Sb–D stretches of iodostibine, deuterated, with 3 quanta

In iodostibine (SMILES [SbH2][I]), take 2 Sb–D bonds that share their Sb atom (with D in place of H), and no other motion. With Δrᵢ a bond's extension and Morse parameters a = 1.41 Å⁻¹, let xᵢ = aᵢΔrᵢ ∈ ℝ, pᵢ = −i∂/∂xᵢ and yᵢ = 1 − exp(−xᵢ). Masses, angles and B3LYP/def2-TZVPP force constants, rounded, give in cm⁻¹

H = 16.9(p₁² + p₂²) + 27600(y₁² + y₂²) − 170y₁y₂.

With eigenvalues E₀ ≤ E₁ ≤ … counted by multiplicity, enclose the cluster E₆ to E₉, in which the bonds share 3 quanta. All claims are about this model, not about experiment.

Bounds, including derived ones and the highest Ritz value, are rounded outwards (lower ones down, upper ones up), and the fraction paid for each cross term is rounded up. Percentages come from the printed numbers.

Uncoupled, the Morse levels are 1365.928(v + ½) − 16.9(v + ½)². In products of those states the cluster's diagonal energies are 5252.3 for |30⟩, |03⟩; 5319.7 for |21⟩, |12⟩. Moving one quantum gives elements such as ⟨30|H|21⟩ = −3.4 and ⟨21|H|12⟩ = −3.9; for harmonic bonds 1 and 2 with a single quantum it would be −85/40.41 = −2.1, where 40.41 is √(27600/16.9). The eigenvalues of this block are the usual local-mode estimate, and are not bounds.

To count levels, pay for each cross term out of its two squares (2|ab| ≤ a² + b²). That leaves 1 of the pᵢ² terms and 0.996 of the yᵢ² terms, so H is at least a sum of Morse oscillators with levels 1363.194(v + ½) − 16.9(v + ½)². It gives E₆ ≥ 5241.5, which is 10.6 too low. But it has just 10 states with at most 3 quanta, and the lowest of the others, |04⟩, proves E₁₀ ≥ 6469.5.

That is 1146 above the highest Ritz value in those 10 products, 5323.73, so Temple's inequality, with that Ritz vector's variance, gives E₉ ≥ 5323.69. For the other levels it would divide by spacings inside the cluster. Lehmann's method needs only the outer gap: if (H − λ)(H − 6469.5) is negative on a j-dimensional space, then E_(10−j) > λ. The table gives the distance between Lehmann's and Ritz's bounds before rounding (but with their floating-point margins), for three levels and for the widest in the cluster, which is also given relative to the cluster's spread of 71.6.

quanta in the basis | functions | E₀ | E₆ | E₉ | widest | widest/spread | time
≤ 3 | 10 | 2.2×10⁻⁶ | 0.016 | 0.027 | 0.027 | 0.038% | 20 ms
≤ 5 | 21 | 2.7×10⁻⁸ | 0.0012 | 0.0011 | 0.0024 | 0.0034% | 20 ms
≤ 7 | 36 | 2.5×10⁻⁸ | 1.1×10⁻⁵ | 5.7×10⁻⁶ | 1.9×10⁻⁵ | 2.7×10⁻⁵% | 20 ms
≤ 9 | 55 | 3.2×10⁻⁸ | 1.5×10⁻⁷ | 6.7×10⁻⁸ | 2.1×10⁻⁷ | 2.9×10⁻⁷% | 40 ms

The best enclosures are 1357.45055 ≤ E₀ ≤ 1357.45056 and the following. The last column is the Ritz state's weight on products with all quanta in one bond, uncertified.

level | enclosure | block's eigenvalue | which is | weight
E₆ | [5252.08335, 5252.08336] | 5252.09123 | too high | 1.00
E₇ | [5252.12338, 5252.12339] | 5252.13152 | too high | 1.00
E₈ | [5315.95583, 5315.95585] | 5315.96406 | too high | 0.003
E₉ | [5323.71196, 5323.71197] | 5323.72025 | too high | 0.002

The same calculation encloses the lower clusters. The lowest 2 levels of a cluster span [4.0504, 4.0505] with 1 quantum, [0.56074, 0.56076] with 2 and [0.040020, 0.040040] with 3. So for these Sb–D bonds the span provably shrinks from 1 to 3 quanta.

Gaps and ratios use the printed bounds unless stated. Intermediate decimals and uncertified values are each rounded from full precision.